C₆³⁵⁺ as a trigonal prism: a lower bound from the local energy, built term by term

An electron moves around these fixed nuclei, with positions (x, y, z) in bohr:
  1: charge 6 at (0.208, 0, 0.18)
  2: charge 6 at (−0.104, 0.18, 0.18)
  3: charge 6 at (−0.104, −0.18, 0.18)
  4: charge 6 at (0.208, 0, −0.18)
  5: charge 6 at (−0.104, 0.18, −0.18)
  6: charge 6 at (−0.104, −0.18, −0.18)
E is the ground-state energy. In atomic units, without the constant repulsion between the nuclei, H = −∇²/2 + V, where V is the sum over the nuclei of −(charge)/(distance from the nucleus). Write Δ for ∇².
A variational calculation with many Gaussians gives E ≈ −108.09 (computed). The task is to prove a lower bound without a basis set.

Terms that are alike share a coefficient, and are written as sums:
  Σ is over all the nuclei
  Σ_K is over the pairs (1, 2), (1, 3), (2, 3), (4, 5), (4, 6) and (5, 6), 0.36 apart
  Σ_L is over the pairs (1, 4), (2, 5) and (3, 6), 0.36 apart
  Σ_M is over the pairs (1, 5), (1, 6), (2, 4), (2, 6), (3, 4) and (3, 5), 0.51 apart
  Σ_T is over the triples (1, 2, 3) and (4, 5, 6)
  Σ_U is over the triples (1, 2, 4), (1, 3, 4), (2, 1, 5), (2, 3, 5), (3, 1, 6), (3, 2, 6), (4, 5, 1), (4, 6, 1), (5, 4, 2), (5, 6, 2), (6, 4, 3) and (6, 5, 3)
Inside a sum, a, b and d are the electron's distances from the first, second and third nucleus. So |∇a| = 1 and Δa = 2/a, and c = ∇a·∇b is the cosine of the angle between the directions to the two nuclei. Also r² = x² + y² + z².

The local energy of φ = exp(−S) is
  W = Hφ/φ = V + ΔS/2 − |∇S|²/2.
For any state ψ, integration by parts gives ⟨ψ|H − W|ψ⟩ = ∫|∇ψ − ψ∇φ/φ|²/2 ≥ 0, so E ≥ inf W (Barta's inequality). Here S must be finite inside the region. It may have cusps, but no kink across a surface, which would add a delta function to W. W is concave in the coefficients of S, so optimizing them is a convex problem with one constraint for each configuration, and only a few constraints are active. Adding a multiple of f to S changes W at the rate Δf/2 − ∇S·∇f. It can raise the best bound by at most its coefficient times the sum of these rates, weighted by the active constraints' Lagrange multipliers. Limits are for ε → 0⁺. Where W diverges, the constraint is that its leading coefficient is not negative, and the rates are those of that coefficient. The rates use the printed coefficients. Multipliers and optimized values are only computed. The multipliers add up to 1, apart from those where W diverges, and negligible ones are left out. “Proved” means that W ≥ the bound was verified for all configurations by interval arithmetic on boxes, with 1/r as a coordinate far away, and with each pole bounded through its coefficient. Proved bounds are rounded down, and the gaps and their percentages come from the bounds and E as printed.

Start with S = α Σ(a), a product of orbitals on all the nuclei. W's poles at the nuclei must not be negative, so α ≥ 6. But far away all the ∇a are parallel, so |∇S|² tends to at least 1296, and the best bound is only −648. S needs each cusp only near its own nucleus.

Each new term comes from a scan of simple ones, with additive constants sized from the variational calculation. Every candidate in turn is added, with all the coefficients roughly optimized, and one is picked by how close its bound comes to the computed E, with a penalty for a long formula. The other candidates shown are sampled afterwards, favouring those that gain, but leaving out any that beat it or nearly tie. Pairs of the candidates shown are tried too, though some may be skipped. A pair is kept only if it looks clearly better than those tried that include the term picked and have no tiny coefficient. The search also tries dropping a term that it added earlier. These tries are reported only when they are adopted.

Round 1. About 110 candidates are tried for a term βf, including these:
  f = ln(Σ(a)), for which, with m for the sum, ∇m = Σ((1)∇a), Δm = Σ(2/a) and Δf = Δm/m − |∇m|²/m².
  f = Σ_U(1/(a + b + d)).
  f = Σ_K(ab/(a + b)), Δf = Σ_K(2a/(b(a + b)) + 2b/(a(a + b)) + 2c/(a + b) − 2a(2 + c)/(a + b)² − 2b(2 + c)/(a + b)² + 4ab(1 + c)/(a + b)³).
  f = Σ_T(1/(a + b + d)).
  f = Σ_M(ab/(0.5 + a + b)), Δf = Σ_M(2a/(b(0.5 + a + b)) + 2b/(a(0.5 + a + b)) + 2c/(0.5 + a + b) − 2a(2 + c)/(0.5 + a + b)² − 2b(2 + c)/(0.5 + a + b)² + 4ab(1 + c)/(0.5 + a + b)³).
  f = Σ_L(ab/(0.05 + a + b)), Δf = Σ_L(2a/(b(0.05 + a + b)) + 2b/(a(0.05 + a + b)) + 2c/(0.05 + a + b) − 2a(2 + c)/(0.05 + a + b)² − 2b(2 + c)/(0.05 + a + b)² + 4ab(1 + c)/(0.05 + a + b)³).
  f = ln(Σ(exp(−5a))), for which, with m for the sum, ∇m = Σ((−5 exp(−5a))∇a), Δm = Σ((25 − 10/a) exp(−5a)) and Δf = Δm/m − |∇m|²/m².
With all the coefficients optimized again:
  f | best β | bound
  ln(Σ(a)) | 5.6 | −439
  Σ_U(1/(a + b + d)) | −1.2 | −263
  Σ_K(ab/(a + b)) | 4.1 | −130
  Σ_T(1/(a + b + d)) | −4.9 | −274
  Σ_M(ab/(0.5 + a + b)) | 7.0 | −126
  Σ_L(ab/(0.05 + a + b)) | 9.3 | −139
  ln(Σ(exp(−5a))) | −2.0 | −112
Keep ln(Σ(exp(−5a))), so that S = α Σ(a) + β ln(Σ(exp(−5a))).
With β = −2 and α = 0.34, E ≥ −112.4 is proved, which leaves a gap of 4.3 to the computed E.
At the optimum, the active constraints are:
  (1) (0, 0, 0), 0.27 from nuclei 2, 3, 5 and 6: multiplier 0.59
  (2) (−0.13, 0.23, 0.23), 0.075 from nucleus 2: multiplier 0.41

Round 2. About 110 candidates are tried for a term γf, including these:
  f = 1/(0.1 + r²), Δf = 8r²/(0.1 + r²)³ − 6/(0.1 + r²)².
  f = Σ_M((a − b)²/(a + b)²), Δf = Σ_M(4(a − b)/(a(a + b)²) − 4(a − b)/(b(a + b)²) + 4(1 − c)/(a + b)² − 4(a − b)²/(a(a + b)³) − 4(a − b)²/(b(a + b)³) + 12(1 + c)(a − b)²/(a + b)⁴).
  f = Σ_U(abd/(a + b + d)²).
  f = 1/Σ(1/(0.1 + a)), for which, with m for the sum, ∇m = Σ((−1/(0.1 + a)²)∇a), Δm = Σ(2/(0.1 + a)³ − 2/(a(0.1 + a)²)) and Δf = 2|∇m|²/m³ − Δm/m².
With all the coefficients optimized again:
  f | rates at (1), (2) | weighted sum | best γ | bound
  1/(0.1 + r²) | −300, 140 | −120 | −0.017 | −110.7
  Σ_M((a − b)²/(a + b)²) | 68, 10 | 44 | 0.061 | −109.8
  Σ_U(abd/(a + b + d)²) | −0.69, −4.4 | −2.2 | −1.1 | −109.9
  1/Σ(1/(0.1 + a)) | 0.16, −0.47 | −0.098 | −4.4 | −111.8
Keep Σ_M((a − b)²/(a + b)²), so that S = α Σ(a) + β ln(Σ(exp(−5a))) + γ Σ_M((a − b)²/(a + b)²).
With γ = 0.06, β = −2.23 and α = 0.207, E ≥ −109.81 is proved, which leaves a gap of 1.7.
At the optimum, the active constraints are:
  (1) (0, 0, 0.12), 0.22 from nuclei 1, 2 and 3: multiplier 0.5
  (2) (−0.26, 0, 0), 0.30 from nuclei 2, 3, 5 and 6: multiplier 0.28
  (3) (−0.14, 0.25, 0.26), 0.11 from nucleus 2: multiplier 0.22
  (4) (ε − 0.104, 0.18, 0.18), on nucleus 2: εW → α − 3.03β − 15.7γ − 6 (to three digits), multiplier 1.7

Round 3. About 100 candidates are tried for a term δf, including these:
  f = (x³ − 3xy²)/(0.05 + r²)³, Δf = −54x³/(0.05 + r²)⁴ + 162xy²/(0.05 + r²)⁴ + 48r²x³/(0.05 + r²)⁵ − 144r²xy²/(0.05 + r²)⁵.
  f = Σ_L(ln(0.05 + ab)), Δf = Σ_L(2a/(b(0.05 + ab)) + 2b/(a(0.05 + ab)) + 2c/(0.05 + ab) − a²/(0.05 + ab)² − b²/(0.05 + ab)² − 2abc/(0.05 + ab)²).
  f = Σ_L(ln(a + b)), Δf = Σ_L(2/(a(a + b)) + 2/(b(a + b)) − 2(1 + c)/(a + b)²).
  f = ln(Σ(1/(0.02 + a²))), for which, with m for the sum, ∇m = Σ((−2a/(0.02 + a²)²)∇a), Δm = Σ(8a²/(0.02 + a²)³ − 6/(0.02 + a²)²) and Δf = Δm/m − |∇m|²/m².
  f = Σ_U(abd/(a + b + d)³).
  f = ln(Σ(exp(−12a))), for which, with m for the sum, ∇m = Σ((−12 exp(−12a))∇a), Δm = Σ((144 − 24/a) exp(−12a)) and Δf = Δm/m − |∇m|²/m².
  f = Σ(√(0.1 + a²)), Δf = Σ(3/√(0.1 + a²) − a²/((0.1 + a²)√(0.1 + a²))).
With all the coefficients optimized again:
  f | rates at (1), (2), (3), (4) | weighted sum | best δ | bound
  (x³ − 3xy²)/(0.05 + r²)³ | 0, 1100, −5.9, 0 | 310 | 0.00058 | −109.73
  Σ_L(ln(0.05 + ab)) | 37, −31, −77, 7.2 | 5.1 | 0.096 | −109.36
  Σ_L(ln(a + b)) | 22, −22, −54, 2.8 | −2.3 | −0.029 | −109.74
  ln(Σ(1/(0.02 + a²))) | −1.2, 20, 19, 0 | 9.2 | 0.12 | −109.44
  Σ_U(abd/(a + b + d)³) | −3.45, −2.16, −3.35, 1.81 | 0.010 | no gain (meaning under about 1% of what is left to gain)
  ln(Σ(exp(−12a))) | 17, 59, 31, −11 | 13 | 0.065 | −109.18
  Σ(√(0.1 + a²)) | 15.9, −6.68, −29.6, 0 | −0.43 | no gain
Keep ln(Σ(exp(−12a))), so that S = α Σ(a) + β ln(Σ(exp(−5a))) + γ Σ_M((a − b)²/(a + b)²) + δ ln(Σ(exp(−12a))).
With δ = 0.065, γ = 0.07, β = −2.58 and α = 0.043, E ≥ −109.19 is proved, which leaves a gap of 1.1.
At the optimum, the active constraints are:
  (1) (−0.25, 0.16, 0.18), 0.15 from nucleus 2: multiplier 0.49
  (2) (0, 0, 0.1), 0.22 from nuclei 1, 2 and 3: multiplier 0.41
  (3) (−0.05, 0.09, 0.11), 0.13 from nucleus 2: multiplier 0.1
  (4) (ε − 0.104, 0.18, 0.18), on nucleus 2: εW → α − 3.03β − 15.7γ − 11.5δ − 6 (to three digits), multiplier 1.7

Round 4. About 100 candidates are tried for a term ηf, including these:
  f = Σ_U(ln(a + b + d)).
  f = ln(Σ(1/(0.02 + a²))).
  f = Σ_K(1/(0.01 + ab)), Δf = Σ_K(−2a/(b(0.01 + ab)²) − 2b/(a(0.01 + ab)²) − 2c/(0.01 + ab)² + 2a²/(0.01 + ab)³ + 2b²/(0.01 + ab)³ + 4abc/(0.01 + ab)³).
  f = Σ_L((a − b)²/(a + b)²), Δf = Σ_L(4(a − b)/(a(a + b)²) − 4(a − b)/(b(a + b)²) + 4(1 − c)/(a + b)² − 4(a − b)²/(a(a + b)³) − 4(a − b)²/(b(a + b)³) + 12(1 + c)(a − b)²/(a + b)⁴).
One more from the sample is left out, because its weighted sum of rates is unreliable.
With all the coefficients optimized again:
  f | rates at (1), (2), (3), (4) | weighted sum | best η | bound
  Σ_U(ln(a + b + d)) | −150, 130, 130, 7.4 | 5.4 | 0.0061 | −109.16
  ln(Σ(1/(0.02 + a²))) | 22, −0.71, −15, 0 | 9.0 | 0.032 | −108.99
  Σ_K(1/(0.01 + ab)) | 2200, −450, −880, −7200 | −11000 | −0.00012 | −108.99
  Σ_L((a − b)²/(a + b)²) | 12, 6.6, −0.072, −11 | −10 | −0.056 | −108.78
Keep Σ_L((a − b)²/(a + b)²), so that S = α Σ(a) + β ln(Σ(exp(−5a))) + γ Σ_M((a − b)²/(a + b)²) + δ ln(Σ(exp(−12a))) + η Σ_L((a − b)²/(a + b)²).
With η = −0.057, δ = 0.037, γ = 0.107, β = −2.44 and α = 0.1, E ≥ −108.82 is proved, which leaves a gap of 0.73.
The search went further, but those steps are left out, as each gained little or was not proved.

In all, S = 0.1 Σ(a) − 2.44 ln(Σ(exp(−5a))) + 0.107 Σ_M((a − b)²/(a + b)²) + 0.037 ln(Σ(exp(−12a))) − 0.057 Σ_L((a − b)²/(a + b)²)
gives E ≥ −108.82. The gap is 0.68% of the binding energy, −E.